Six neutrons in the 0j15/2 shell with pairing and a quadrupole force: bounds on the lowest I = 15 level

Six neutrons occupy one j = 15/2 orbit, a finite basis of 16 states. In MeV,
H = −3 n₀ − 0.86 n₂ − 0.56 n₄ − 0.17 n₆ + 0.22 n₈ + 0.48 n₁₀ + 0.43 n₁₂ − 0.14 n₁₄,
where n_J counts the pairs of angular momentum J = 0, 2, …, 14. The pair energies are those of a quadrupole–quadrupole attraction, rounded, with a further 2 MeV of attraction for J = 0. Bound E, the lowest of the 15 levels with total spin I = 15.

Bounds are rounded outwards (lower ones down, upper ones up), and the certificate's collected terms down. Gaps and percentages come from the printed numbers.

⟨H⟩ depends only on the mean n_J ≥ 0, so minimizing it under any conditions that every state obeys bounds E from below. There are 6·5/2 = 15 pairs, so E ≥ 15·(−3) = −45. Written as a sum over pairs, I² fixes X = 6 n₂ + 20 n₄ + 42 n₆ + 72 n₈ + 110 n₁₀ + 156 n₁₂ + 210 n₁₄ at I(I + 1) + 6·4·j(j + 1) = 240 + 1530 = 1770. These sum rules give −20.90, at n₀ = 46/7 and n₁₄ = 59/7.

The square of the rank-k multipole operator (k = 2, …, 15) can't be negative. Recoupled into pairs, it is G_k = 6 + 2 Σ R_k(J) n_J ≥ 0, with R_k(J) = −16{15/2 15/2 J; 15/2 15/2 k} (a 6j symbol). With v particles unpaired (the seniority), the quasi-spin Casimir gives n₀ = (6 − v)(12 − v)/32. The levels divide into 3 with v = 4 and 12 with v = 6, so n₀ ≤ 1/2.

Of these 15 inequalities the minimum violates eight. Each step imposes the violated one that raises the bound most. Only the closest runners-up are named, and bounds come from the unrounded minima.
1. Imposing n₀ ≤ 1/2 gives E ≥ −8.03, at n₀ = 1/2, n₂ = 25/4 and n₁₄ = 33/4. In its place, G₃ (which was −12) would give −9.88, G₁₅ (which was −7.1) would give −9.90 and G₅ (which was −15) would give −10.98.
2. G₃ = 6 − (881790 n₀ + 642694 n₂ + 194470 n₄ − 236642 n₆ − 400722 n₈ − 164970 n₁₀ + 294294 n₁₂ + 248430 n₁₄)/440895 is −8.76 there. Imposing G₃ ≥ 0 gives E ≥ −5.55, at n₀ = 1/2, n₄ ≈ 4.617, n₆ ≈ 2.368 and n₁₄ ≈ 7.515. In its place, G₁₅ (which was −3.6) would give −6.78 and G₅ (which was −7.0) would give −6.83.
3. G₄ = 6 + (529074 n₀ + 297882 n₂ − 57214 n₄ − 233478 n₆ − 82278 n₈ + 179010 n₁₀ + 85722 n₁₂ − 248430 n₁₄)/264537 is −3.15 there. Imposing G₄ ≥ 0 gives E ≥ −5.05, at n₀ = 1/2, n₂ ≈ 2.69, n₆ ≈ 3.16, n₈ ≈ 1.42 and n₁₄ ≈ 7.23. In its place, G₆ (which was −1.5) would give −5.49.
4. G₅ = 6 − (25194 n₀ + 9386 n₂ − 8758 n₄ − 7462 n₆ + 6738 n₈ + 4914 n₁₀ − 9438 n₁₂ + 11154 n₁₄)/12597 is −2.29 there. Imposing G₅ ≥ 0 gives E ≥ −4.84, at n₀ = 1/2, n₂ ≈ 0.7005, n₄ ≈ 4.311, n₈ ≈ 1.875, n₁₀ ≈ 0.5426 and n₁₄ ≈ 7.071.
5. G₆ = 6 + (125970 n₀ + 21242 n₂ − 55590 n₄ + 4802 n₆ + 39882 n₈ − 36270 n₁₀ + 16354 n₁₂ − 38870 n₁₄)/62985 is −0.058 there. Imposing G₆ ≥ 0 gives E ≥ −4.84, at n₀ = 1/2, n₂ ≈ 0.738, n₄ ≈ 4.21, n₆ ≈ 0.118, n₈ ≈ 1.80, n₁₀ ≈ 0.565 and n₁₄ ≈ 7.07.
Now all 15 hold. For a certificate, subtract the conditions with rounded multipliers, collect terms, and give all 15 pairs the lowest coefficient:
H ≥ H − 2 (1/2 − n₀) − 0.5114 G₃ − 0.3575 G₄ − 0.1574 G₅ − 0.03203 G₆ − 0.005165 (X − 1770)
≥ 1.7920 − 0.4415 n₀ − 0.4417 n₂ − 0.4416 n₄ − 0.4416 n₆ − 0.4416 n₈ − 0.4416 n₁₀ − 0.2765 n₁₂ − 0.4417 n₁₄
≥ 1.7920 − 15·0.4417 ≥ −4.84.
Leaving out one group at a time, the linear program falls to −8.03 without the odd-rank G_k, to −6.86 without seniority and to −5.55 without the even-rank G_k.

Trial states in this sector bound E from above. One of greatest G₂, with n_J ≈ 0.15, 1.23, 1.50, 1.80, 1.63, 1.58, 2.36, 4.75, gives E ≤ −1.17. The best I = 15 vector in 98 determinants (30 ms), with n_J ≈ 0.34, 0.91, 1.65, 1.52, 1.75, 1.87, 2.31, 4.65, gives E ≤ −1.37. The best vector's excess of 3.47 MeV over −4.84 comes from the certificate's terms (multiplier times value in the unrounded state), led by 0.5114·2.20 for G₃ (32%), 0.3575·3.12 for G₄ (32%), 0.1574·2.63 for G₅ (12%), 0.1652·2.31 for n₁₂ (11%) and 2·0.156 for (1/2 − n₀) (9%).

For O of the form a†a†a† (T1) or a†a†a (T2), the three-body terms of O†O + OO† ≥ 0 cancel, which leaves 40 matrix conditions on the n_J, of size ≤ 8. Step 5 violates 15, above all T2 at rank 9/2. That one implies 22 n₀ + 17 n₂ + 21 n₄ + 42 n₆ + 22 n₈ + 5 n₁₀ + 112 n₁₂ − 71 n₁₄ ≥ 0, where step 5 has −343, and this cut alone gives −4.03. With all 40, a minimum (uncertified) has n_J ≈ 0.50, 0.89, 2.12, 1.70, 1.33, 1.07, 2.11, 5.28.
conditions | E ≥ | gap | time
sum rules | −20.90 | 921% | <1 ms
linear program | −4.84 | 164% | 3 ms
+ T1 | −4.28 | 137% | 30 ms
+ T2 | −2.77 | 66% | 70 ms
Gaps to the upper bound are shares of the 2.12 MeV of binding below 0.75, the mean energy of all states. So −2.77 ≤ E ≤ −1.37 MeV, with the lower bound from the T2 row, whose own certificate isn't printed.

Adding ⟨H⟩ ≤ −1.37 and extremizing each n_J encloses its mean in the true lowest state.
J | linear program | + T1, T2
0 | 0.00 to 0.50 | 0.00 to 0.50
2 | 0.00 to 3.23 | 0.00 to 2.30
4 | 0.00 to 5.29 | 0.03 to 3.33
6 | 0.00 to 5.43 | 0.19 to 3.67
8 | 0.00 to 5.84 | 0.00 to 4.30
10 | 0.00 to 5.50 | 0.46 to 3.70
12 | 0.00 to 5.66 | 1.37 to 4.13
14 | 3.37 to 7.07 | 3.87 to 5.31